Finite-size gap criteria for a qutrit chain with a matrix-product ground state

On an infinite chain with the states |0⟩, |1⟩, |2⟩, Ω has amplitudes ⋯A(s₁)A(s₂)⋯, where
A(0) = [[1,1], [0,0]]
A(1) = [[0,0], [3,1]]
A(2) = [[1,0], [0,1]]
In H = Σhᵢ, each h projects 2 adjacent sites on the kernel of their density matrix in Ω. Bound the bulk gap Δ.

All bounds are rounded outwards (lower ones down, upper ones up). The percentage width comes from the printed bounds, as does the percentage after “at least”, which is rounded down.

The entries of A(s₁)A(s₂) give the 2-site states that occur in Ω:
(1,1): |00⟩ + 3|01⟩ + |02⟩ + |20⟩ + |22⟩
(1,2): |00⟩ + |01⟩ + |02⟩ + |20⟩
(2,1): 3|10⟩ + 3|11⟩ + 3|12⟩ + 3|21⟩
(2,2): 3|10⟩ + |11⟩ + |12⟩ + |21⟩ + |22⟩
They span 4 of 9 dimensions. Products of length 2 span all 2×2 matrices and 3 sites have exactly 4 zero-energy states. So on any longer stretch those differ only by their end indices, and Ω is the infinite chain's only one. The range of h is the orthogonal complement, spanned by these orthogonal vectors (squared norms in brackets):
φ₁ = |00⟩ − |02⟩ (2)
φ₂ = |11⟩ − |12⟩ (2)
φ₃ = |00⟩ + |02⟩ − 2|20⟩ (6)
φ₄ = |11⟩ + |12⟩ − 2|21⟩ (6)
φ₅ = |00⟩ − 3|01⟩ + |02⟩ − 3|10⟩ + |11⟩ + |12⟩ + |20⟩ + |21⟩ + 6|22⟩ (60)

H² is H plus anticommutators, and only those of overlapping terms can be negative. Projectors obey {h₁,h₂} ≥ −c(h₁ + h₂), where c² is the largest eigenvalue x < 1 of h₁h₂. Its distinct blocks with such an x above 0:
On the 27 states connected to |000⟩ h₁ and h₂ have ranks 15 and 15; (x − 1)⁷(225x² − 66x + 1)(36x² − 24x + 1)(360000x⁴ − 290400x³ + 72436x² − 5744x + 1) = 0; x = (2 + √3)/6
So c ≤ 0.789: H² ≥ (1 − 2c)H has coefficient −0.578 and fails.

Finite-size criteria. Let εₘ be the least nonzero level of m consecutive terms. Here ε₅ ≥ 0.2131, so for weights wⱼ the translates of (Σwⱼhⱼ)² sum to at least ε₅(Σwⱼ)²H/5, by Cauchy–Schwarz. That sum counts the products of terms n apart with weight qₙ = Σwⱼwⱼ₊ₙ. Compared with q₁H², it lacks only products of commuting terms, which are ≥ 0, and h² = h bounds its excess.
Knabe's flat weights: w = (1, 1, 1, 1, 1), q = (5, 4, 3, 2, 1), so 4H² + H ≥ (5²/5)·0.2131H, and Δ ≥ 0.0163.
Gosset and Mozgunov's j(m + 1 − j): w = (5, 8, 9, 8, 5), q = (259, 224, 154, 80, 25), so 224H² + 35H ≥ (35²/5)·0.2131H, and Δ ≥ 0.0768.

The transfer map E(X) = ΣA(s)XA(s)ᵀ is [[2,1,1,1], [0,1,0,0], [0,0,1,0], [9,3,3,2]] on X₁₁,X₁₂,X₂₁,X₂₂. From (x + 1)(x − 1)²(x − 5) = 0 its top eigenvalue is λ = 5, with left eigenvector L = [[6,3], [3,2]] and right R = diag(1, 3). The next in modulus is 1, so the correlation length is 0.621.

Upper bound. Superpose, with phases zˣ = e^(ikx), the states in which site x has B in place of A, where B(0) = 2e₁₁ + 3e₁₂ − 2e₂₁, B(1) = e₁₂ − 3e₂₁ − e₂₂, B(2) = 2e₂₂ in matrix units eᵢⱼ. A term of H feels only the copies with B under it, and each φ contributes:
φ | N = ⟨φ|BA + zAB⟩ | tr(N†LNR)/‖φ‖²
φ₁ | (−1+z)e₁₂ − 2e₂₂ | 48 − 36 cos k
φ₂ | 3e₁₁ − 3ze₂₁ | 36 − 27 cos k
φ₃ | (4−4z)e₁₁ + (5−z)e₁₂ + (−4+4z)e₂₁ − 2e₂₂ | 188/3 − (104/3) cos k
φ₄ | 3e₁₁ + (2−2z)e₁₂ + (−18+3z)e₂₁ + (−6+6z)e₂₂ | 90 − 51 cos k
φ₅ | (−20+11z)e₁₁ + (−2+9z)e₁₂ + (5−20z)e₂₁ + (19−12z)e₂₂ | 997/15 − (46/15) cos k
The sum 4547/15 − (2276/15) cos k, over λ²tr(LR) = 300, is the energy per site: 6823/4500 at k = π. Less their component 19/20 along Ω, copies 0,1,2,3 sites apart overlap by 2.73, −613/400, 791/2000, −0.0613, and the Fourier sum of all overlaps is the squared norm per site, 2699/400. So Δ ≤ 0.225. The single mode Σₓe^(ikx)(Oₓ − ⟨O⟩)Ω with O = |0⟩⟨0| and k = π gives 89/220. Optimizing B on 1, 2, 3, 4, 5 sites (8, 24, 72, 216, 648 parameters, 2 s) gives Δ ≤ 0.2170, 0.20850, 0.20839, 0.20838, 0.20838 at k = 0.

The lower bounds from each length follow. A semidefinite program also finds a γ for which H² − γH splits into positive m-term pieces and positive distant products, so Δ ≥ γ.
m | largest matrix | εₘ ≥ | Knabe | Gosset–Mozgunov | unknowns in the program | γ | seconds
2 | 27 | 0.2113 | none | none | 15 | fails (≈ −0.076) | 0.02
3 | 81 | 0.2192 | none | none | 276 | 0.193 | 0.2
4 | 243 | 0.2096 | none | 2/175 | 3003 | 0.20825 | 10
5 | 729 | 0.2131 | 0.0163 | 0.0768 | – | not run | 0.5

So 0.20825 ≤ Δ ≤ 0.20838, a width of 0.062% of the upper bound. The level ε₅ exceeds Δ by at least 2.2%.

Multiplying A(0) by t and rebuilding h gives these brackets, from γ on 3 terms and B on 4 sites:
t | correlation length | Δ
1/3 | 1.03 | 0.0218 to 0.112
1/2 | 0.866 | 0.128 to 0.153
1 | 0.621 | 0.193 to 0.209
2 | 0.779 | 0.0779 to 0.0884
3 | 0.707 | 0.0234 to 0.0384